The ²G terms of h¹⁹ with Coulomb repulsion on a sphere: a test of Hund's first rule by pair counting

19 electrons occupy the 22 states of one l = 5 shell, without spin–orbit coupling. With n_λ the number of pairs of orbital angular momentum λ,
H = 100 n₀ + 24 n₁ + 26 n₂ + n₃ + 4 n₄ − 11 n₅ − 5 n₆ − 16 n₇ − 5 n₈ − 14 n₉ + 21 n₁₀,
scaled and rounded from Coulomb repulsion on a sphere's surface, less its monopole part. Bound E, the lowest of the three ²G terms, and compare it with the term that Hund's rules pick.

Bounds are rounded outwards (lower ones down, upper ones up), the certificate's collected terms down, and the distance to Hund's term up. Gaps and percentages come from the printed numbers.

Hund's term ⁴Q occurs once and contains the determinant with m = 5, …, −5 up and m = 5, 4, 3, 2, 1, 0, −1, −2 down. That has n₀ = 8/11, n₁ = 72/11, n₂ = 40/11, n₃ = 168/11, n₄ = 72/11, n₅ = 24, n₆ = 104/11, n₇ ≈ 33.43, n₈ = 136/11, n₉ ≈ 43.75 and n₁₀ = 168/11, so, from the unrounded numbers, E(⁴Q) ≈ −833.96.

Minimizing ⟨H⟩ over mean n_λ ≥ 0, under conditions that every state obeys, bounds E from below. Of the 171 pairs, spin 1/2 makes Y = n₁ + n₃ + n₅ + n₇ + n₉ = S(S + 1)/2 + 3·19·17/8 = 243/2 triplets. L = 4 fixes X = 2 n₁ + 6 n₂ + 12 n₃ + 20 n₄ + 30 n₅ + 42 n₆ + 56 n₇ + 72 n₈ + 90 n₉ + 110 n₁₀ at 20 + 19·17·30 = 9710. So E ≥ −2191.5, at n₆ = 329/15, n₇ = 243/2 and n₈ = 827/30. The squares of the charge and spin multipoles of rank k ≤ 10 can't be negative: G_k = 19 + 2 Σ R_k n_λ ≥ 0 and G′_k = 57 + 2 (Σ_(λ odd) − 3 Σ_(λ even)) R_k n_λ ≥ 0, with the 6j symbol R_k = 11(−1)^λ{5 5 λ; 5 5 k}. The three holes form pairs too. In a channel of w = 2λ + 1 (singlet) or 3(2λ + 1) (triplet) states, reordering the operators counts h_λ = n_λ + w(1 − 2·19/22) ≥ 0 of them, so n₀ ≥ 8/11, n₁ ≥ 72/11, n₂ ≥ 40/11, n₃ ≥ 168/11, n₄ ≥ 72/11, n₅ ≥ 24, n₆ ≥ 104/11, n₇ ≥ 360/11, n₈ ≥ 136/11, n₉ ≥ 456/11 and n₁₀ ≥ 168/11. With v particles unpaired (the seniority), the quasi-spin Casimir gives n₀ = (19 − v)(5 − v)/44. Only v = 3 occurs here, so n₀ = 8/11.

Each step imposes the violated condition that raises the bound most. Only the closest runners-up are named, and bounds come from the unrounded minima.
1. G₂ = 19 + (390 n₀ + 351 n₁ + 277 n₂ + 176 n₃ + 60 n₄ − 55 n₅ − 149 n₆ − 198 n₇ − 174 n₈ − 45 n₉ + 225 n₁₀)/195 is −146 there. Imposing G₂ ≥ 0 gives E ≥ −1423.4, at n₄ ≈ 45.56, n₅ ≈ 38.36, n₆ ≈ 3.94 and n₉ ≈ 83.14. In its place, n₁₀ ≥ 168/11 would give −1753.8, n₁ ≥ 72/11 would give −1929.7 and n₃ ≥ 168/11 would give −1931.1.
2. G₄ = 19 + (234 n₀ + 156 n₁ + 36 n₂ − 69 n₃ − 107 n₄ − 60 n₅ + 36 n₆ + 96 n₇ + 36 n₈ − 108 n₉ + 36 n₁₀)/117 is −118 there. Imposing G₄ ≥ 0 gives E ≥ −1008.1, at n₃ ≈ 40.08, n₆ ≈ 33.60, n₇ ≈ 37.03, n₉ ≈ 44.39 and n₁₀ ≈ 15.90. In its place, n₁₀ ≥ 168/11 would give −1180.2, G′₉ (which was −94) would give −1196.4 and n₇ ≥ 360/11 would give −1301.3.
3. G₆ = 19 + (13260 n₀ + 3978 n₁ − 5066 n₂ − 5032 n₃ + 2040 n₄ + 5015 n₅ − 1271 n₆ − 4878 n₇ + 4614 n₈ − 1665 n₉ + 225 n₁₀)/6630 is −55.7 there. Imposing G₆ ≥ 0 gives E ≥ −941.9, at n₁ ≈ 24.67, n₃ ≈ 4.54, n₅ ≈ 7.20, n₆ = 99/2, n₇ ≈ 10.21 and n₉ ≈ 74.88. In its place, n₅ ≥ 24 would give −944.7.
4. Imposing n₀ ≥ 8/11 gives E ≥ −899.4, at n₀ = 8/11, n₁ ≈ 23.57, n₃ ≈ 5.16, n₅ ≈ 7.16, n₆ ≈ 48.77, n₇ ≈ 10.82 and n₉ ≈ 74.80. In its place, G₁₀ (which was −24) would give −904.8.
5. G₁₀ = 19 + (352716 n₀ − 293930 n₁ + 203490 n₂ − 116280 n₃ + 54264 n₄ − 20349 n₅ + 5985 n₆ − 1330 n₇ + 210 n₈ − 21 n₉ + n₁₀)/176358 is −21.5 there. Imposing G₁₀ ≥ 0 gives E ≥ −866.8, at n₀ = 8/11, n₁ ≈ 16.25, n₄ ≈ 24.37, n₅ ≈ 9.76, n₆ ≈ 16.14, n₇ ≈ 37.74, n₉ ≈ 57.75 and n₁₀ ≈ 8.26. In its place, n₁₀ ≥ 168/11 would give −875.9.
6. Imposing n₂ ≥ 40/11 gives E ≥ −862.6, at n₀ = 8/11, n₁ ≈ 16.84, n₂ = 40/11, n₄ ≈ 13.86, n₅ ≈ 12.82, n₆ ≈ 25.45, n₇ ≈ 28.89, n₉ ≈ 62.95 and n₁₀ ≈ 5.82. In its place, G′₃ (which was −100) would give −863.4.
7. G₅ = 19 − (156 n₀ + 78 n₁ − 22 n₂ − 72 n₃ − 40 n₄ + 33 n₅ + 59 n₆ − 6 n₇ − 66 n₈ + 45 n₉ − 9 n₁₀)/78 is −49.3 there. Imposing G₅ ≥ 0 gives E ≥ −858.6, at n₀ = 8/11, n₁ ≈ 17.08, n₂ = 40/11, n₃ ≈ 5.29, n₄ ≈ 24.42, n₆ ≈ 2.04, n₇ ≈ 37.98, n₈ ≈ 17.58, n₉ ≈ 61.14 and n₁₀ ≈ 1.10. In its place, G′₃ (which was −92) would give −859.0.
8. Imposing n₁₀ ≥ 168/11 gives E ≥ −857.4, at n₀ = 8/11, n₁ ≈ 4.44, n₂ = 40/11, n₃ ≈ 20.79, n₅ = 909/34, n₆ ≈ 16.98, n₇ ≈ 27.97, n₈ ≈ 12.88, n₉ ≈ 41.56 and n₁₀ = 168/11. In its place, n₅ ≥ 24 would give −858.5.
9. Imposing n₁ ≥ 72/11 gives E ≥ −843.7, at n₀ = 8/11, n₁ = 72/11, n₂ = 40/11, n₃ ≈ 8.23, n₄ ≈ 18.04, n₅ ≈ 22.29, n₆ = 523/88, n₇ ≈ 41.34, n₈ ≈ 5.88, n₉ ≈ 43.10 and n₁₀ = 168/11. In its place, n₄ ≥ 72/11 would give −852.5.
10. Imposing n₃ ≥ 168/11 gives E ≥ −825.0, at n₀ = 8/11, n₁ = 72/11, n₂ = 40/11, n₃ = 168/11, n₄ ≈ 6.39, n₅ ≈ 23.80, n₆ ≈ 12.38, n₇ ≈ 34.65, n₈ ≈ 11.10, n₉ ≈ 41.23 and n₁₀ = 168/11. In its place, G′₂ (which was −42) would give −833.0.
11. Imposing n₉ ≥ 456/11 gives E ≥ −822.6, at n₀ = 8/11, n₁ = 72/11, n₂ = 40/11, n₃ = 168/11, n₄ ≈ 6.64, n₅ ≈ 23.72, n₆ ≈ 12.26, n₇ ≈ 34.51, n₈ ≈ 10.96, n₉ = 456/11 and n₁₀ = 168/11. In its place, n₄ ≥ 72/11 would give −824.3.
12. Imposing n₈ ≥ 136/11 gives E ≥ −818.6, at n₀ = 8/11, n₁ = 72/11, n₂ = 40/11, n₃ = 168/11, n₄ = 255/44, n₅ ≈ 26.06, n₆ = 515/44, n₇ ≈ 32.17, n₈ = 136/11, n₉ = 456/11 and n₁₀ = 168/11. In its place, n₅ ≥ 24 would give −822.1.
13. Imposing n₄ ≥ 72/11 gives E ≥ −815.0, at n₀ = 8/11, n₁ = 72/11, n₂ = 40/11, n₃ = 168/11, n₄ = 72/11, n₅ = 661/26, n₆ = 241/22, n₇ ≈ 32.80, n₈ = 136/11, n₉ = 456/11 and n₁₀ = 168/11. In its place, n₇ ≥ 360/11 would give −815.4.
Now all 31 hold. For a certificate, subtract the conditions with rounded multipliers, collect terms, and give all 171 pairs the lowest coefficient:
H ≥ H − 96.923 h₀ − 24.077 h₂ − 39.077 h₁₀ − 29.615 h₁ − 8.5385 h₃ − 8.5385 h₉ − 5.7692 h₈ − 4.7692 h₄ + 8.3077 (Y − 243/2) + 0.19231 (X − 9710)
≥ −1341.1068 + 3.0770 n₀ + 3.0773 n₁ + 3.0768 n₂ + 3.0769 n₃ + 3.0770 n₄ + 3.0770 n₅ + 3.0770 n₆ + 3.0770 n₇ + 3.0771 n₈ + 3.0771 n₉ + 3.0771 n₁₀
≥ −1341.1068 + 171·3.0768 ≥ −815.0.

The best ²G vector in 35 determinants, with n_λ ≈ 0.73, 6.55, 3.66, 15.46, 7.03, 24.78, 10.36, 33.23, 12.46, 41.47, 15.27, gives E ≤ −809.6. Its excess of 5.4 over −815.0 comes from the certificate's terms (multiplier times value in the unrounded state), led by 4.7692·0.481 for h₄ (42%), 8.5385·0.190 for h₃ (30%), 5.7692·0.0967 for h₈ (10%), 24.077·0.0201 for h₂ (9%) and 29.615·0.00779 for h₁ (4%). The other 5% is rounding and smaller terms. The linear program (10 ms) leaves a gap of 22% of 24.4, that vector's distance to ⁴Q. For O cubic in the fermion operators, O†O + OO† ≥ 0 has no three-body part. These T1 and T2 conditions (0.2 s) don't change the figure.
So 18.9 ≤ E − E(⁴Q) ≤ 24.4. The ²G terms obey Hund's first rule, as is proved from step 10 on.

Lower and upper bounds on the lowest term of each of these types, measured from ⁴Q:
term | how many | linear program | + T1, T2 | at most
²P | 1 | 25.9 | 25.9 | 26.1
²D | 2 | 24.2 | 24.2 | 26.2
²F | 2 | 21.8 | 21.8 | 36.7
²G | 3 | 18.9 | 18.9 | 24.4
²H | 4 | 17.0 | 17.0 | 22.4
²I | 3 | 14.7 | 14.7 | 33.8
²K | 3 | 12.0 | 13.1 | 17.6
²L | 3 | 11.8 | 12.3 | 15.6
²M | 2 | 11.8 | 12.1 | 21.5